Bounds on ground-state correlations in the t–J model on the triangular necklace at n = 1/2

Spin-½ electrons move on an infinite one-dimensional lattice with sites A, B and C in each cell, and the operators c are projected so that no site is doubly occupied. Each cell's bonds, with the far end's cell offset in brackets, are of three types:
  α (in triangles): A–B, A–C
  β (in triangles): B–C
  γ (backbone): A–A(1)
Coordination numbers are 4 for A, and 2 for B and C.

  H = Σ_bonds [−t T_ij + J(S_i·S_j − (1/4) n_i n_j)],

with T_ij = Σ_σ (c†_iσ c_jσ + h.c.), n_i = n_i↑ + n_i↓ and S_i the spin at i. Here t = −1 and J = 1.5. There are n = 1/2 electrons per site, or 3/2 per cell, and e is the ground-state energy per site. What can be proved about ⟨S(A0)·S(A1)⟩ and ⟨T(A0,B0)⟩ and about other local means, in any ground state averaged over the translations and point symmetries of H? Sites are named by position, so B1 is site B of cell 1.

Bounds and proved ranges are rounded outwards (lower ends down, upper ends up), and a tiny safety margin can shift even round values. Percentages and ratios come from the printed numbers.

Averaging also over spin rotations changes none of the means bounded here. The state's expectation values (moments) have the given density, and obey four more kinds of constraint. Minimizing and maximizing a mean over all symmetric moments that do so is a semidefinite program, whose dual certifies the range.

Positivity: ⟨O†O⟩ ≥ 0 for every O on one bond, and for all linear combinations of the following. Operators are taken from windows: those of radius 0 to 3, counted in bonds, around the sites A0 A1 hold 2, 8, 14 and 20 sites. The largest supplies c_i. That of radius 1 supplies S_i; n_i; c†_i c_j; c_i c_j; ñ_i c_j; S_i c_j; S_i S_j; S_i c_l; ñ_i c_l. Here a pair i, j is a bond; l is two bonds from i; ñ_i = n_i − 2/3. Adjoints and all spin components are included. Positivity is also imposed for all O on the sites A0 B0 C0 A1. These involve 711 moments and give e ≥ −0.8598.

Energy: a ground state lies below every trial state. Uncorrelated sites, filled at random, have energy −0.125. A Fermi sea with one fixed spin direction on each site (a net spin of 0.08 per site) gives e ≤ −0.6705. Matrix-product states of bond dimension 16, 40 and 100 give e ≤ −0.8220, −0.8252 and −0.8254. So the moments' energy is held below −0.8254.

Stationarity: ⟨[H, O]⟩ = 0 for every number-conserving O. A search among O of low degree gave 13 independent equations with no new moments, raising the bound to −0.8574. An example follows. We write S_ij = ½ c†_i σ c_j + h.c. (σ being the Pauli matrices).
O = Σ_σ c†_iσ c_jσ − h.c., with i = B0, j = A0, gives after merging equivalent terms
  2⟨n(A0)⟩ − 2⟨n(B0)⟩ + ⟨T(A0,B0)⟩ − ⟨T(B0,C0)⟩ − 2⟨T(B0,A1)⟩ + 0.5⟨n(A0) T(B0,C0)⟩ − 0.5⟨n(B0) T(A0,C0)⟩ − 2⟨S(A0)·S(B0,C0)⟩ + 2⟨S(B0)·S(A0,C0)⟩ + ⟨n(A0) T(B0,A1)⟩ + 0.75⟨n(A1) T(A0,B0)⟩ − 4⟨S(A0)·S(B0,A1)⟩ − 3⟨S(A1)·S(A0,B0)⟩ = 0.
From the best trial state's unrounded means these terms are about 1.4187, −0.7906, −0.1297, 0.7105, −0.1931, −0.2971, 0.0336, −0.6361, −0.0306, 0.0337, −0.0588, 0.0845 and −0.1450, which cancel to four decimals. Without stationarity, the moments found at the lowest and highest ⟨S(A0)·S(A1)⟩ make it 0.22 and −0.09.

Stability: the state is a ground state of H − μN for some chemical potential μ, so ⟨O†[H − μN, O]⟩ ≥ 0. This is imposed for linear combinations of one-site operators from the window of radius 1. Since μ is unknown, they have to conserve N. For Hermitian O it is the sum rule ⟨[O, [H, O]]⟩ ≥ 0:
  O = n(A0) gives −2⟨T(A0,B0)⟩ − 2⟨T(A0,A1)⟩ ≥ 0;
  O = Sᶻ(A0) gives −0.5⟨T(A0,B0)⟩ − 2⟨S(A0)·S(B0)⟩ − 0.5⟨T(A0,A1)⟩ − 2⟨S(A0)·S(A1)⟩ ≥ 0.

The table has the proved ranges as constraints are added, and then as some are weakened again.
constraints | ⟨S(A0)·S(A1)⟩ | ⟨T(A0,B0)⟩ | seconds
single bonds and energy | −0.750 to 0.211 | −1.000 to 0.300 | <0.1
positivity and energy | −0.398 to −0.019 | −0.484 to −0.019 | 6
+ stationarity | −0.386 to −0.025 | −0.451 to −0.032 | 6
+ stability | −0.386 to −0.025 | −0.451 to −0.032 | 6
all four, with the mean-field ceiling −0.6705 | −0.432 to 0.113 | −0.670 to 0.001 | 6
no energy ceiling | −0.442 to 0.120 | −0.681 to 0.001 | 5
no energy ceiling and no stability | −0.452 to 0.210 | −0.682 to 0.685 | 5
For ⟨S(A0)·S(A1)⟩, stationarity narrows the range by 4.7%. With no ceiling it is 1.6 times as wide, and there stability cuts 15% of the range. For ⟨T(A0,B0)⟩, stationarity narrows the range by 10%. With no ceiling it is 1.6 times as wide, and there stability cuts 50% of the range.

With all constraints, the proved ranges are these, beside uncertified values.
mean | bonds apart | proved range | best trial state | mean field
⟨n(B0)⟩ | 0 | 0.292 to 0.481 | 0.395 | 0.500
⟨n(A0)⟩ | 0 | 0.539 to 0.916 | 0.709 | 0.500
⟨T(A0,B0)⟩ | 1 | −0.451 to −0.032 | −0.130 | −0.00001
⟨T(A0,A1)⟩ | 1 | −0.656 to −0.045 | −0.406 | −0.637
⟨T(B0,C0)⟩ | 1 | −0.920 to −0.043 | −0.711 | −1.000
⟨T(A0,A2)⟩ | 2 | −0.331 to 0.444 | 0.068 | 0.000
⟨T(A0,B1)⟩ | 2 | −0.027 to 0.285 | 0.097 | 0.000
⟨S(A0)·S(A1)⟩ | 1 | −0.386 to −0.025 | −0.146 | 0.037
⟨S(B0)·S(C0)⟩ | 1 | −0.170 to 0.028 | 0.004 | 0.000
⟨S(A0)·S(B0)⟩ | 1 | −0.234 to −0.028 | −0.161 | −0.063
⟨S(A0)·S(A2)⟩ | 2 | −0.215 to 0.213 | −0.002 | 0.063
⟨S(A0)·S(B1)⟩ | 2 | −0.081 to 0.079 | 0.023 | −0.063
⟨n(A0) n(B0)⟩ | 1 | 0.188 to 0.352 | 0.301 | 0.250
⟨n(B0) n(C0)⟩ | 1 | 0.000 to 0.237 | 0.020 | 0.000
⟨n(A0) n(A1)⟩ | 1 | 0.179 to 0.842 | 0.453 | 0.149
⟨n(A0) n(B1)⟩ | 2 | 0.203 to 0.356 | 0.271 | 0.250

The sign of the spin correlation is antiferromagnetic for ⟨S(A0)·S(A1)⟩ and ⟨S(A0)·S(B0)⟩, and left open for ⟨S(B0)·S(C0)⟩, ⟨S(A0)·S(A2)⟩ and ⟨S(A0)·S(B1)⟩. The ranges prove, for instance, ⟨n(A0)⟩ > ⟨n(B0)⟩. They exclude the mean-field value of ⟨n(B0)⟩, ⟨n(A0)⟩, ⟨T(A0,B0)⟩, ⟨T(B0,C0)⟩, ⟨S(A0)·S(A1)⟩ and ⟨n(A0) n(A1)⟩. The energy itself is known to 4.6% of the 0.7004 gained over the uncorrelated sites: −0.8574 ≤ e ≤ −0.8254.